Band bottom of an orthorhombic array of quantum dots with space group Pnnm

A particle in the infinite continuum has H = −∇²/(4π²) + V. The cell is spanned by perpendicular vectors of lengths 1, 1.25 and 1.5. With centres in fractional coordinates, V = −0.5 in cubes of side 0.3 (parallel to the axes) centred at (0.2, 0.8, 0.2), (0.2, 0.8, 0.8), (0.3, 0.3, 0.3), (0.3, 0.3, 0.7), (0.7, 0.7, 0.3), (0.7, 0.7, 0.7), (0.8, 0.2, 0.2) and (0.8, 0.2, 0.8); and V = 0 elsewhere. Bound its least energy E₀.

Bounds are rounded outwards (lower ones down, upper ones up), and each term in a sum's upper bound is rounded up. Percentage widths come from the printed numbers.

The cubes fill f = 8×0.3³/1.875 ≈ 0.1152 of the cell. So ⟨V⟩ ≈ −0.057600, its variance is σ² ≈ 0.025482, and −0.5 ≤ E₀ ≤ −0.05760. Wave vectors are listed in the reciprocal basis, so exp(2πi G·r) is periodic for integers G = (h, j, l), and |G|² = h² + 0.64j² + (4/9)l². The ground state is periodic, and every wave but the constant has kinetic energy t = |G|² ≥ 4/9. Temple's bound is ⟨V⟩ − σ²/(4/9 − 0.5 − ⟨V⟩) ≥ −12.6, no better than min V. Capping all those t at 4/9 lowers H to 4/9 + V minus 4/9 times the projector on the constant. So E is a lower bound if 4/9 + V − E is positive, with harmonic mean at least 4/9. At E = −0.19018 that mean is 1/(0.1152/(4/9 − 0.30982) + 0.8848/(4/9 + 0.19018)) ≈ 0.444459.

The Fourier coefficients are V(G) = V f F S, where F is the product of sin x/x at x = π × side × each Cartesian component of G, and S is the mean of exp(−2πi G·r) over the centres. Let w sum |V(G)|² over a set of equivalent G, so that by Parseval the w total σ². Among the first shells, it vanishes for (0, 0, 1), (0, 1, 0) and (1, 0, 0). Off the constant, H ≥ t − 0.5, so by the Schur complement any E below −1/18 with Σ w/(t − 0.5 − E) ≤ ⟨V⟩ − E is a lower bound. Try E = −0.07128, with F and w calculated from unrounded values:

G | count | t | F | S | w | w/(t − 0.42872) ≤
(0, 1, 1) | 4 | 244/225 | 0.849 | 0.095 | 8.73×10⁻⁵ | 0.000134
(1, 0, 1) | 4 | 13/9 | 0.803 | 0.095 | 7.80×10⁻⁵ | 0.000077
(1, 1, 0) | 4 | 1.64 | 0.779 | 0.095 | 7.35×10⁻⁵ | 0.000061
(0, 0, 2) | 2 | 16/9 | 0.757 | −0.809 | 0.0024876 | 0.001844
(1, 1, 1) | 8 | 469/225 | 0.729 | 0.280 | 0.001102 | 0.000666

The remaining 0.0216536, or 85% of σ², has t ≥ 544/225 and adds at most 0.010887. The total, 0.013669, is under ⟨V⟩ − E ≥ 0.013679, so E₀ ≥ −0.07128, which beats −0.19018.

Now keep all waves below t = Λ, and write [g] for a function's matrix in them. Schur's bound subtracts ([V²] − [V]²)/(Λ − 0.5 − E) from [V]. Capping the kinetic energy at Λ replaces [V] by [1/(Λ + V − E)]⁻¹ − Λ + E, since a positive g is at least [1/g]⁻¹. Either way, E is a lower bound if t plus that matrix has no eigenvalue below E.

waves | Λ | Ritz (upper) | Schur | capped | width/(⟨V⟩ − E₀) | time
1 | 4/9 | −0.05 | −0.22 | −0.20 | 2609% | 3 ms
15 | 1.64 | −0.057 | −0.079 | −0.078 | 365% | 3 ms
51 | 3.56 | −0.0605 | −0.0675 | −0.0672 | 117% | 6 ms
151 | 7.20 | −0.0630 | −0.0647 | −0.0646 | 28% | 25 ms
405 | 13.8 | −0.06327 | −0.06392 | −0.06391 | 11% | 0.2 s
961 | 25.3 | −0.06335 | −0.06364 | −0.06363 | 4.9% | 1.8 s

So −0.06363 ≤ E₀ ≤ −0.06335. The table's percentages take ⟨V⟩ − E₀ as 0.00575. From 151 waves on, the width falls about as Λ^−1.4. The Ritz state has kinetic energy 0.0062, and 14% of its weight in the cubes, which fill 12%.

Second-order perturbation theory has Σw/t ≈ 0.000081 + 0.000054 + 0.000045 + 0.001399 + 0.000529, plus at most 0.008956. Its energy, in [−0.06867, −0.05970], isn't placed on either side of E₀ by these bounds.

At other strengths:

V scaled by | ⟨V⟩ | capped, one wave | E₀ from 405 waves
−1 | 0.05760 | 0.02793 | [0.05228, 0.05278]
0.25 | −0.01440 | −0.01892 | [−0.014769, −0.014733]
1 | −0.05760 | −0.19018 | [−0.06391, −0.06327]
4 | −0.23040 | −1.61882 | [−0.363, −0.347]